Bose–Hubbard model on the chain at filling 1/4

Each site of the infinite chain holds any number of bosons, n = b†b. A site has 2 neighbours.
H = −Σ_⟨ij⟩ K_ij + Σ u_i, with K_ij = b_i†b_j + h.c. and u = 6n(n − 1).
Bound e, the lowest energy per site at mean density ⟨n⟩ = 1/4.

Bounds and percentage ranges are rounded outwards (lower ends down, upper ends up). Gaps and other percentages come from the printed numbers.

Anderson's bound writes H as a sum of overlapping cluster Hamiltonians h, each at least its lowest level. A chemical potential handles the density: replacing u by v = u + 2n shifts e by 0.5. Each h conserves N = Σ n, so small N can be diagonalized (levels at or near the minimum are rounded down, to certified floors). For the tail of large N, h is bounded by a sum of one-site floors, since ±K_ij ≤ n_i + n_j.
A bond has h = −K₁₂ + ½(v₁ + v₂). On |1, 1⟩, |2, 0⟩ (symmetrized) it is [2, −2; −2, 8]. For N = 0…2 the lowest levels are 0, −0.00001, 1.3944. For whole n the floor is 3n² − 3n ≥ 0 on each end, so h ≥ 0 for all N. So e ≥ −0.5 − 0.00001 ≥ −0.5001.

Trial states bound e from above. The best Gutzwiller product of one-site states that was found has probabilities P(0), P(1), … ≈ 0.752, 0.246, 0.002, <0.001, … with |⟨b⟩| = 0.46. From its unrounded amplitudes, on-site energy 0.02285 and hopping −0.42492 give e ≤ −0.4020. Products of clusters of 2 sites, holding 1/2 of the bonds, give −0.4186. Matrix-product states of bond dimension 2, 4, 8 and 12 give −0.4530, −0.4563, −0.4568 and −0.4569.

In the table, a cluster's bonds first have equal weights within a class, each with its share of its ends. Then each u, n and bond gets its own weight. The chemical potential is optimized for every entry. Sectors up to the listed N are certified one by one, on symmetric states, which hold the lowest level by Perron–Frobenius. A star is all the bonds at one site. Gaps from the reweighted bounds to −0.4569 are relative to T = 0.463, the size of the hopping energy in the matrix-product state.
clusters | sites | N ≤ | states in the largest sector | e ≥ (equal) | e ≥ (reweighted) | gap | seconds
bonds | 2 | 24 | 13 | −0.5001 | −0.5001 | 9.3% | 0.1
stars | 3 | 4 | 9 | −0.5001 | −0.5001 | 9.3% | 0.07
4 consecutive sites | 4 | 5 | 28 | −0.5001 | −0.5001 | 9.3% | 0.1
5 consecutive sites | 5 | 6 | 110 | −0.4777 | −0.4760 | 4.1% | 0.2
6 consecutive sites | 6 | 7 | 396 | −0.4733 | −0.4691 | 2.6% | 0.6
7 consecutive sites | 7 | 7 | 868 | −0.4749 | −0.4675 | 2.3% | 0.7
8 consecutive sites | 8 | 10 | 9752 | −0.4760 | −0.4674 | 2.3% | 2
9 consecutive sites | 9 | 11 | 37854 | −0.4696 | −0.4638 | 1.5% | 12
10 consecutive sites | 10 | 12 | 147070 | −0.4680 | −0.4621 | 1.1% | 67

Once averaged over the lattice's symmetries, a state has the same ⟨n⟩, ⟨u⟩ and ⟨K⟩ throughout each class, and reweighting exploits that. The optimum of the equally weighted 10 consecutive sites has these uncertified averages:
part | averages | its best share of the class's u or K
α: 2 sites of degree 1 | ⟨n⟩ = 0.30, ⟨u⟩ = 0.002 | 0.03
β: 2 sites of degree 2 | ⟨n⟩ = 0.30, ⟨u⟩ = 0.003 | 0.11
γ: 2 sites of degree 2 | ⟨n⟩ = 0.24, ⟨u⟩ = 0.005 | 0.21
δ: 2 sites of degree 2 | ⟨n⟩ = 0.21, ⟨u⟩ = 0.005 | 0.30
ε: 2 sites of degree 2 | ⟨n⟩ = 0.23, ⟨u⟩ = 0.004 | 0.35
2 bonds α–β | ⟨K⟩ = 0.59 | 0.07
2 bonds β–γ | ⟨K⟩ = 0.51 | 0.16
2 bonds γ–δ | ⟨K⟩ = 0.41 | 0.26
2 bonds δ–ε | ⟨K⟩ = 0.41 | 0.33
1 bond ε–ε | ⟨K⟩ = 0.43 | 0.18
After reweighting, ⟨u⟩ = 0.005 on sites and ⟨K⟩ = 0.47 on bonds. Leaving the weights of n, of u or of the bonds unoptimized gives −0.4653, −0.4630 or −0.4661. With all weights free, also making equivalent sites agree on every P(n) up to n = 4 adds nothing visible. At the reweighted optimum (−0.4621) the 10-site cluster has N = 2 and 3 with weights 0.50 and 0.50, and P(n) ≈ 0.751, 0.249, <0.001, … on a site of degree 2, against 0.751, 0.249, <0.001, … in the matrix-product state. Thus −0.4621 ≤ e ≤ −0.4569, and the Gutzwiller bound is too high by 11% to 13% of T.

With the hopping scaled by s, using reweighted 8 consecutive sites:
s | e ≥ | Gutzwiller e ≤ | its largest |⟨b⟩|
1/4 | −0.1159 | −0.0956 | 0.44
1/2 | −0.2325 | −0.1947 | 0.45
3/4 | −0.3497 | −0.2970 | 0.46
5/4 | −0.5857 | −0.5094 | 0.47
3/2 | −0.7045 | −0.6187 | 0.47
2 | −0.9434 | −0.8424 | 0.48
As e is concave in s, the true hopping energy at s = 1 is at least (−0.9434 + 0.4569)/1 = −0.4865 and at most (−0.4569 + 0.1159)/0.75 < −0.4546.